Delsarte–Yudin bounds for 70 particles on the sphere S⁶ with the Yukawa repulsion exp(−1.5r)/r

N = 70 classical particles lie on the unit sphere in ℝ⁷, and r is the chord between two. The energy E sums exp(−1.5r)/r over all 2415 pairs, and E₀ is its minimum.

Bounds are rounded outwards (lower ones down, upper ones up). Gaps come from the printed bounds, and shares of the gap are rounded so that they add up.

Write exp(−1.5r)/r as f(t), with t = x·y = 1 − r²/2. The zonal polynomials of S⁶ are P₁ = t, P₂ = (7t² − 1)/6, P₃ = (3t³ − t)/2, P₄ = (33t⁴ − 18t² + 1)/16, P₅ = (143t⁵ − 110t³ + 15t)/48, P₆ = (143t⁶ − 143t⁴ + 33t² − 1)/32, … By the addition theorem, each structure factor S_k = 1 + (1/35) Σ_pairs P_k(t) is a sum of squares. For h = Σ c_k P_k,
E = 2450 c₀ − 35 h(1) + Σ_pairs (f − h) + 35 Σ_(k≥1) c_k S_k,
so E₀ ≥ 2450 c₀ − 35 h(1) if h ≤ f and c₁, c₂, … ≥ 0.

Where should h touch f? The uniform moments are ⟨t^j⟩ = 0, 1/7, 0, 1/21, 0, 5/231, … If S₁ to S_m vanished, a particle's 69 partners would have Σ t^j = 70⟨t^j⟩ − 1 = −1, 9, −1, 7/3, −1, 17/33, … up to j = m. Rule m, the Gauss or Radau quadrature for these sums, puts w partners at each root t of a polynomial. As f's derivatives are nonnegative, its Hermite interpolant there is an h ≤ f. Each has c_k ≥ 0, and proves E₀ ≥ 35 Σ w f. The last column is the rule's own 1 + Σ w P_(m+1)(t), which no real configuration can make negative. All entries are calculated from the unrounded t and w.
m | polynomial | t (w) | f(t) | lower bound | S_(m+1)
1 | 69t + 1 | −0.014 (69) | 0.08288 | 200.1 | −10
2 | (t + 1)(17t − 2) | −1 (8.16), 2/17 (60.84) | 0.02489, 0.1026 | 225.6 | −11
3 | 31t² + 3t − 4 | −0.411 (31.27), 0.314 (37.73) | 0.04791, 0.1473 | 247.00 | −2.2
4 | (t + 1)(18t² − t − 2) | −1 (1.47), −0.307 (35.87), 0.362 (31.66) | 0.02489, 0.05474, 0.1627 | 250.32 | −1.1
5 | 15t³ + 9t² − 3t − 1 | −0.748 (5.16), −0.233 (34.96), 0.382 (28.88) | 0.03236, 0.06036, 0.1696 | 251.130 | 2.2
At m = 6, the rule has a root outside (−1, 1). Rule 5 has S₇ = 2.5, S₈ = −0.11, S₉ = 0.29, S₁₀ = 1.5, S₁₁ = 1.2.

For an explicit h of degree 5, round the nodes to −0.7, −0.7, −0.2, −0.2, 0.4, 0.4 (doubled where h is tangent). Calculated unrounded and shown to 6 decimals, f's divided differences are
order 0: 0.034124, 0.034124, 0.063195, 0.063195, 0.176519, 0.176519
order 1: 0.037796, 0.058142, 0.08752, 0.188872, 0.388807
order 2: 0.040693, 0.058755, 0.16892, 0.333225
order 3: 0.036125, 0.10015, 0.273841
order 4: 0.058205, 0.157901
order 5: 0.090632
h = 0.034124 + 0.037796(t + 0.7) + 0.040693(t + 0.7)² + 0.036125(t + 0.7)²(t + 0.2) + 0.058205(t + 0.7)²(t + 0.2)² + 0.090632(t + 0.7)²(t + 0.2)²(t − 0.4)
= 0.084491 + 0.12989t + 0.145259t² + 0.174428t³ + 0.18509t⁴ + 0.090632t⁵
= 0.114056 + 0.201765 P₁ + 0.211044 P₂ + 0.162763 P₃ + 0.089741 P₄ + 0.030422 P₅.
Here f − h = (t + 0.7)²(t + 0.2)²(t − 0.4)² f⁽⁶⁾(ξ)/720 ≥ 0, h(1) = 0.809791 and E₀ ≥ 251.09.

Rule 5 violates S₈ ≥ 0. Linear programs go further, with h ≤ f proved in interval arithmetic.
degree | k > 5 held at S_k ≈ 0 | nearest shells t (w) with w ≥ 0.01, uncertified | lower bound | next S_k ≤ −0.002 (k ≤ 20) | seconds
8 | 8 | −0.737 (5.26), −0.232 (34.84), 0.382 (28.84) | 251.137 | – | 0.06

The best of 1000 numerical descents has, numerically, 35 kinds of site, with t from −1 to 0.524. Its verified energy gives 251.137 ≤ E₀ ≤ 251.791. Random positions average 287.82, so the correlation energy (the amount that the upper bound saves) is 36.03. Relative to the correlation energy, the gap is 143% at degree 1, 73% at 2, 13% at 3, 4.1% at 4, 1.8% at 5 and 1.8% at 8.

Of the remaining gap of 0.654, Σ (f − h) supplies 82.5% (all shares are uncertified, and from unrounded values). Here the trial's pairs are assigned to the relaxed optimum's nearest shell in t:
r | partners, relaxed | partners, trial | share of gap
1.112 | 28.8 | 30.57 | 59.4%
1.569 | 34.8 | 36.06 | 22.3%
1.864 | 5.26 | 1.37 | 0.8%
2.000 | 0.064 | 1 | under 0.1%
The S_k supply 17.5%. Forbidding P_k at degree 8 adds the last column to the relative gap. A 0 means zero within the solvers' tolerance.
k | c_k | relaxed S_k | trial S_k | share of gap | loss
1 | 0.200 | 0 | 0 | 0% | 412%
2 | 0.206 | 0 | 0.00020 | 0.2% | 133%
3 | 0.155 | 0 | 0 | 0% | 62%
4 | 0.0818 | 0 | 0.0055 | 2.4% | 11%
5 | 0.0241 | 0 | 0 | 0% | 2.2%
6 | 0 | 2.2 | 3.3 | 0% | 0
7 | 0 | 2.4 | 0 | 0% | 0
8 | 0.00164 | 0 | 1.7 | 14.9% | 0.018%

No slack term can exceed the gap, so a ground state has every r ≥ 0.41 (by interval bounds on the last f − h; the trial's least is 0.976) and S₁ ≤ 0.654/(35c₁) ≤ 0.094, or |Σx| ≤ 2.6.